Spin-3/2 Ising model on the rock-salt lattice, with J₁, h and D

The infinite rock-salt lattice consists of the integer points (x, y, z), of type A where x + y + z is even and B where it is odd, with metric R² = x² + y² + z². Each site has a doubled spin S = ±1 or ±3, and H = Σ J SᵢSⱼ + Σ D Sᵢ² − Σ h Sᵢ, counting each pair once, with couplings labelled by symmetry class.

class | R² | example | pairs per site
1 | 1 | (0,0,0) to (1,0,0), A–B | 3

Bound the ground-state energy per site, E₀, for (J₁, h, D) = (−3, 1, 1) and (8, 135, 5).

With spatial averages M = ⟨S⟩, Q = ⟨S²⟩ and C = ⟨SᵢSⱼ⟩, the energy per site is E = 3J₁C₁ − (1/2)hM_A − (1/2)hM_B + (1/2)DQ_A + (1/2)DQ_B. An inequality that holds in every state of a small cluster can be averaged over all the cluster's symmetry images. That makes it a linear constraint on these moments in any configuration, periodic or not. Below, a, b, c, … are the values on a cluster's sites, in order, and brackets give the classes of their pairs. Each step adds a constraint that the last optimum violates, and minimizes E again. The steps were picked from a wider search, with the final certificate known.

For (−3, 1, 1), E = −(1/2)M_A − (1/2)M_B + (1/2)Q_A + (1/2)Q_B − 9C₁. Term by term, E ≥ −83 at the moments (M_A, M_B, Q_A, Q_B, C₁) = (3, 3, 1, 1, 9).
On the site a (0,0,0) [type A], ⟨(a−2)²⟩ = 4 − 4M_A + Q_A ≥ 1, as the sum is odd, so L₁ = 3 − 4M_A + Q_A ≥ 0. It was −8 at the last optimum; now linear programming gives E ≥ −82 at (1, 3, 1, 1, 9).
On (1,0,0) [type B], (a−2)² ≥ 1 gives L₂ = 3 − 4M_B + Q_B ≥ 0. It was −8; now E ≥ −81 at (1, 1, 1, 1, 9).
On (0,0,0), (1,0,0) [types AB; in class 1], (a−b−1)² ≥ 1 gives L₃ = −2M_A + 2M_B + Q_A + Q_B − 2C₁ ≥ 0. It was −16; now E ≥ −77 at (−1, 3, 1, 9, 9).
On the sites of L₃, (a−b+1)² ≥ 1 gives L₄ = 2M_A − 2M_B + Q_A + Q_B − 2C₁ ≥ 0. It was −16; now E ≥ −75 at (3, 3, 9, 9, 9).
The certificate is E + 75 = (3/8)L₃ + (1/8)L₄ + (3 − M_B) + 8(9 − C₁), in which no term is negative. From above, a search of periodic cells suggests S = +3 everywhere. Per cell SᵢSⱼ sums to 54 over 6 pairs, which matches the optimum, so E₀ = −75.
Relative to the ordering energy (a uniformly random configuration’s energy minus this one’s), 5 + 75 = 80, the gap went 10%, 8.8%, 7.5%, 2.5%, 0, and dropping one constraint reopens it to 2.5% (L₃) or 2.5% (L₄). For general couplings the multipliers are (h + 2D)/8 on L₃, (2D − h)/8 on L₄, h on (3 − M_B), 0 on (9 − Q_B) and −3J₁ − D on (9 − C₁). Varying D alone, the proof holds for 1/2 ≤ D ≤ 9.

For (8, 135, 5), E = −(135/2)M_A − (135/2)M_B + (5/2)Q_A + (5/2)Q_B + 24C₁. With L₁ to L₄, E ≥ −576 at (3, 3, 9, 9, −9).
On the sites of L₃, (a+b−3)² ≥ 1 gives L₅ = 8 − 6M_A − 6M_B + Q_A + Q_B + 2C₁ ≥ 0. It was −28; now E ≥ −261 at (3, −5/3, 9, 9, −9).
On the sites of L₃, (a+b−1)² ≥ 1 gives L₆ = −2M_A − 2M_B + Q_A + Q_B + 2C₁ ≥ 0. It was −8/3; now E ≥ −258 at (3, −1, 9, 9, −7).
On the sites of L₃, −3a − 3b + ab ≥ −9 in all 4² states, so L₇ = 9 − 3M_A − 3M_B + C₁ ≥ 0. It was −4; now E ≥ −182 at (3, −1, 9, 1, −3).
The certificate is E + 182 = (11/8)L₅ + (9/8)L₆ + 19L₇. Take S = +3 on type A and S = −1 on type B. Per cell SᵢSⱼ sums to −18 over 6 pairs, which matches the optimum, so E₀ = −182.
Relative to the ordering energy, 25 + 182 = 207, the gap went 190%, 38%, 37%, 0, and dropping one constraint reopens it to 2.7% (L₅), 4.3% (L₆) or 37% (L₇). For general couplings the multipliers are 0 on L₁, (h + 4D − 18J₁)/8 on L₅, (18J₁ − h)/8 on L₆, 3J₁ − D on L₇ and 0 on (−1 + Q_B). Varying h alone, the proof holds for 124 ≤ h ≤ 144. Below 124 the structure is beaten by S = +3 on type A and S = −3 on type B, with moments (3, −3, 9, 9, −9).

The searches whose results were kept took 0.1 s.